Free energy of the spin-½ XY ferromagnet on the pyrochlore lattice at T = 4

The infinite pyrochlore lattice has sites A, B, C and D in each cell (x,y,z). The bonds are A–B, A–B(−1,0,0), A–C, A–C(0,−1,0), A–D, A–D(0,0,−1), B–C, B–C(1,−1,0), B–D, B–D(1,0,−1), C–D, C–D(0,1,−1) and their translates, where a bare letter means cell 0. Each site has Pauli matrices X, Y, Z, and H is the sum of −XᵢXⱼ − YᵢYⱼ over bonds. Bound f = −T ln tr e^(−H/T) per site.

Bounds are rounded outwards (lower ones down, upper ones up). Gaps and their scale Δ come from the printed numbers, and Δ is rounded up.

Cover the lattice with copies of a tile of N sites. The product of their Gibbs states gives Nf ≤ −T ln tr e^(−H_tile/T) + ⟨cut bonds⟩ (Gibbs–Bogoliubov). For a lower bound, put bonds related by H's symmetries in one class, and divide each coupling in the tile by the share of its class that the tiles keep. H is then the mean of that tiling's symmetric images, and as f is concave in H, Nf is at least the scaled tile's free energy.

The tile 1 = A, 2 = B, 3 = C, 4 = D has these levels, with Sᶻ = ΣZᵢ/2.
Sᶻ = 0: on ↑↑↓↓, ↑↓↑↓, ↑↓↓↑, ↓↑↑↓, ↓↑↓↑, ↓↓↑↑, [0, −2, −2, −2, −2, 0; −2, 0, −2, −2, 0, −2; −2, −2, 0, 0, −2, −2; −2, −2, 0, 0, −2, −2; −2, 0, −2, −2, 0, −2; 0, −2, −2, −2, −2, 0] gives −8, 0 (×3), 4 (×2)
Sᶻ = ±1: on ↑↑↑↓, ↑↑↓↑, ↑↓↑↑, ↓↑↑↑, [0, −2, −2, −2; −2, 0, −2, −2; −2, −2, 0, −2; −2, −2, −2, 0] gives −6, 2 (×3)
Sᶻ = ±2: 0
The trace is e^(2) + 2e^(3/2) + 5 + 6e^(−1/2) + 2e^(−1) ≈ 25.727, and the cut bonds average zero, so f ≤ −3.2475. Scaling 1–2, 1–3, 2–3, 1–4, 2–4, 3–4 by 2 makes the trace e^(4) + 2e^(3) + 5 + 6e^(−1) + 2e^(−2) ≈ 102.247, so f ≥ −4.6274.

These are the bounds from the most compact tiles found, with times that leave out that search.
N | bonds kept | f ≥ | f ≤ | time
4 | 6 of 12 | −4.6274 | −3.2475 | 0.02 s
8 | 13 of 24 | −4.4448 | −3.2738 | 0.05 s
12 | 21 of 36 | −4.3119 | −3.3067 | 2 s

Now order the sites by z, then y, then x, then letter. Give each a shield, a few earlier sites, and let h be its bonds to earlier sites. By strong subadditivity, f is at least the mean over sites of ⟨h⟩ − T[S(site and shield) − S(shield)]. Each term alone is at least −T ln λmax(R), where R is e^(−h/T) traced over the site.
A has the earlier neighbours B(−1,0,0), C(0,−1,0), D(0,0,−1), and R has eigenvalues 2.128 (×4), 2.399 (×2), 2.942 (×2). Its shield then grows by D(0,1,−1), C(1,−1,0).
B has the earlier neighbours A, C(1,−1,0), D(1,0,−1), and R has eigenvalues 2.128 (×4), 2.399 (×2), 2.942 (×2). Its shield then grows by D(0,1,−1), D(1,1,−1).
C has the earlier neighbours B, A, D(0,1,−1), and R has eigenvalues 2.128 (×4), 2.399 (×2), 2.942 (×2). Its shield then grows by D(0,2,−1), D(−1,2,−1).
D has the earlier neighbours C, B, A, and R has eigenvalues 2.128 (×4), 2.399 (×2), 2.942 (×2). Its shield then grows by D(−1,0,0), D(1,−1,0).
So −ln(2.942 × 2.942 × 2.942 × 2.942) gives f ≥ −4.32. The Markov entropy decomposition instead minimizes that mean over density matrices that agree wherever their images under H's symmetries overlap, with shields grown to k sites. Its gap to the best tiling's f ≤ −3.3067 is given relative to Δ = 1.01, the most that the best lower bound lets f lie below −T ln 2.
k | unknown averages | f ≥ | gap/Δ | time
3 | 16 | −3.9516 | 64% | 0.4 s
4 | 147 | −3.8202 | 51% | 2 s
5 | 737 | −3.7761 | 46% | 13 s

These are some uncertified averages in the density matrices that attain those bounds, with a dash where none of them holds the sites.
average | k = 3 | k = 4 | k = 5
⟨XX⟩ on A, B | 0.407 | 0.387 | 0.372
⟨XX⟩ on A, D(0,1,−1) | 0.524 | 0.334 | 0.265
⟨XX⟩ on B(−1,0,0), D(0,1,−1) | – | 0.537 | 0.287
⟨XX⟩ on C(0,−1,0), D(0,1,−1) | – | 0.349 | 0.291
⟨XX⟩ on D(0,0,−1), D(0,1,−1) | – | 0.326 | 0.245
⟨XX⟩ on B, D(0,2,−1) | – | 0.501 | 0.428
⟨XX⟩ on A, D(0,2,−1) | – | 0.501 | 0.428

With translations as the only lattice symmetry, k = 4 gives −3.9004. For comparison, the high-temperature series −T ln 2 − 3T⁻¹ − 4T⁻² + (5/2)T⁻³ is no bound. It is set beside the bounds on f here.
T | k = 4 ≥ | tiles ≤ | series
16 | −11.295 | −11.207 | −11.293
8 | −5.991 | −5.794 | −5.978
4 | −3.821 | −3.306 | −3.734
2 | −3.417 | −2.400 | −3.574
1 | −3.449 | −2.168 | −5.193